BeB⁸⁺ at a bond length of 2, 5dπ state: a lower bound for an excited state, by cutting at its nodes

An electron moves around two fixed nuclei on the z axis: A, of charge 5, at z = −1, and B, of charge 4, at z = 1. The boron nucleus is A, not B. The electron's distances are a from A and b from B. In atomic units, without the constant Coulomb energy between A and B,
  H = −∇²/2 + V, with V = −5/a − 4/b.
Use the prolate spheroidal coordinates λ = (a + b)/2 and μ = (a − b)/2, and let p = λ² − μ², so that λ ≥ 1, −1 ≤ μ ≤ 1 and V = μ/p − 9λ/p. The eigenfunctions with angular momentum 1 about the axis can be taken to be (x + iy) times a function of λ times a function of μ. E is the energy of the one with two nodes in λ and one node in μ, named here by its united-atom limit. Numerically, E ≈ −1.51198 (computed). The task is to prove E ≥ −1.52 without a basis set.

With the factor x + iy taken out, 2p(H + 1.52) acts as the sum of
  L = −(λ² − 1)∂²/∂λ² − 4λ∂/∂λ + 3.04λ² − 18λ and
  M = −(1 − μ²)∂²/∂μ² + 4μ∂/∂μ + 2μ − 3.04μ².
Let F be L's eigenvalue with two nodes, and G be M's with one node. If −1.52 is replaced by a higher energy, F + G falls, because p > 0, and it vanishes at E. So the claim is that F + G ≥ 0. Numerically F ≈ −2.647 and G ≈ 2.777, so the two lower bounds can afford to lose 0.130 between them.

To bound an eigenvalue with n nodes, cut the range at any n points. Vanishing there is n conditions, so by the min–max principle the eigenvalue is at least the lowest of the pieces' own lowest eigenvalues, for functions that vanish at the cuts. Nothing is lost if the cuts are at the true nodes. By Barta's inequality, a piece's lowest eigenvalue is at least the infimum of w = Lφ/φ, or Mφ/φ, for any smooth φ that is positive inside it. Take φ to be exp(−S) times a factor that vanishes at the cuts, with separate coefficients in S on each piece. Each round works on one variable, and first tries moving its cuts, if any are free to move. If there are none, or that wins back too little of the loss, it adds a term instead. The terms to try are drawn at random from a short list, with some constants sized from the computed mean of λ on its outermost piece. They are judged by the total over the pieces, since moving the cuts can share out a gain. Optimized values are only computed. The losses come from the printed numbers, as does the final percentage, which is rounded up.

A hydrogen-like 5d orbital with this energy has its radial nodes at r ≈ 1.25 and 2.77. At that distance from the axis in the midplane, λ = √(1 + r²), so first cut at λ = 1.6 and 2.9.
On 1 ≤ λ ≤ 1.6, with φ = (1.6 − λ) exp(−αλ),
  w = −α²(λ² − 1) + (4α − 18)λ + 3.04λ² − 2α(λ² − 1)/(1.6 − λ) + 4λ/(1.6 − λ).
The best choice is α ≈ 1.74, for which inf w ≈ −2.1.
On 1.6 ≤ λ ≤ 2.9, with φ = (2.9 − λ)(λ − 1.6) exp(−αλ),
  w = −α²(λ² − 1) + (4α − 18)λ + 3.04λ² − (2 + 18λ − 10λ²)/((2.9 − λ)(λ − 1.6)) + 2α(4.5 − 2λ)(λ² − 1)/((2.9 − λ)(λ − 1.6)).
The best choice is α ≈ 1.43, for which inf w ≈ −1.4.
On λ ≥ 2.9, with φ = (λ − 2.9) exp(−αλ),
  w = −α²(λ² − 1) + (4α − 18)λ + 3.04λ² + 2α(λ² − 1)/(λ − 2.9) − 4λ/(λ − 2.9).
The best choice is α ≈ 1.20, for which inf w ≈ −8.0.

First cut μ at the node of the united atom's spherical harmonic, μ = 0.
On −1 ≤ μ ≤ 0, with φ = −μ exp(−αμ),
  w = 2α(1 − μ²)/μ + 4 − α²(1 − μ²) + (2 − 4α)μ − 3.04μ².
The best choice is α ≈ 0.000, for which inf w ≈ −1.0.
On 0 ≤ μ ≤ 1, with φ = μ exp(−αμ),
  w = 2α(1 − μ²)/μ + 4 − α²(1 − μ²) + (2 − 4α)μ − 3.04μ².
The best choice is α ≈ 0.000, for which inf w ≈ 3.0.

Round 1. The bounds lose 5.4 on F and 3.8 on G, so work on F. The lowest piece is λ ≥ 2.9. A piece's level rises as it shrinks, so adjust the cuts numerically, towards equal bounds. Rounded, the new cuts are at λ = 1.69 and 3.2, and inf w on the pieces is −4.00, −4.03 and −3.99.

Round 2. The bounds lose 1.4 on F and 3.8 on G, so work on G. The lowest piece is −1 ≤ μ ≤ 0. A piece's level rises as it shrinks, so adjust the cut numerically, towards equal bounds. Rounded, the new cut is at μ = −0.16, and inf w on the pieces is 1.04 and 1.09.

Round 3. The bounds lose 1.4 on F and 1.7 on G, so work on G. An attempt to move the cut gains little. The piece whose bound is furthest below its own computed level is −0.16 ≤ μ ≤ 1, where the best S is about 0.33μ, for which w is 4.0, 3.9, 3.5, 2.6 and 1.6 at μ = −0.1, 0.2, 0.4, 0.7 and 0.9. Try another term in S:
  term | inf w on each piece
  μ² | 2.42, 2.96
  1/(2 + μ) | 2.28, 2.85
  μ³ | 2.30, 2.66
  μ⁴ | 2.19, 2.50
  μ⁶ | 2.00, 2.22
Keep μ², which has the highest total, so that S = αμ + βμ².

Round 4. The bounds lose 1.4 on F and 0.36 on G, so work on F. An attempt to move the cuts gains little. The piece whose bound is furthest below its own computed level is λ ≥ 3.2, where the best S is about 1.17λ, for which w is 75.0, 2.0, −3.6, 19.9 and 145.4 at λ = 3.3, 3.8, 4.9, 7.6 and 13. Try another term in S:
  term | inf w on each piece
  1/(1 + λ) | −3.67, −3.45, −0.63
  ln(1 + λ) | −3.64, −3.52, −1.91
  λ² | −3.61, −3.63, −3.99
  1/(5 + λ) | −3.62, −3.56, −1.71
  1/λ | −3.72, −3.55, −0.49
On the unbounded piece, λ² or λ³ would send w to −∞, so neither is ever used there, and the last entry in such a row is just the old bound.
Keep 1/(1 + λ), which has the highest total, so that S = αλ + β/(1 + λ).

Round 5. The bounds lose 1.0 on F and 0.36 on G, so work on F. The lowest piece is 1 ≤ λ ≤ 1.69. A piece's level rises as it shrinks, so adjust the cuts numerically, towards equal bounds. Rounded, the new cuts are at λ = 1.643 and 3.0716, and inf w on the pieces is −2.733, −2.733 and −2.732.

Round 6. The bounds lose 0.086 on F and 0.36 on G, so work on G. The lowest piece is −1 ≤ μ ≤ −0.16. A piece's level rises as it shrinks, so adjust the cut numerically, towards equal bounds. Rounded, the new cut is at μ = −0.1981, and inf w on the pieces is 2.770 and 2.771.

The bounds are now about −2.733 and 2.770, whose sum is safely positive. So it is enough to prove F ≥ −2.75 and G ≥ 2.75. On each piece, try subsets of the terms, and keep the fewest that leave room for rounding. Round their coefficients one at a time, optimizing the rest again. With these rounded coefficients, each piece's inequality is one for a polynomial on an interval, and is proved by Bernstein subdivision:
  1 ≤ λ ≤ 1.643: φ = (1.643 − λ) exp(−S) with S = 2.25λ + 3/(1 + λ) gives w ≥ −2.75
  1.643 ≤ λ ≤ 3.0716: φ = (3.0716 − λ)(λ − 1.643) exp(−S) with S = 1.55λ + 2.2/(1 + λ) gives w ≥ −2.75
  λ ≥ 3.0716: φ = (λ − 3.0716) exp(−S) with S = 1.614λ + 13.4/(1 + λ) gives w ≥ −2.75
  −1 ≤ μ ≤ −0.1981: φ = (−0.1981 − μ) exp(−S) with S = 0.33μ − 0.2μ² gives w ≥ 2.75
  −0.1981 ≤ μ ≤ 1: φ = (0.1981 + μ) exp(−S) with S = 0.34μ − 0.23μ² gives w ≥ 2.75
Hence F + G ≥ 0, and E ≥ −1.52, which is within 0.54% of the computed E.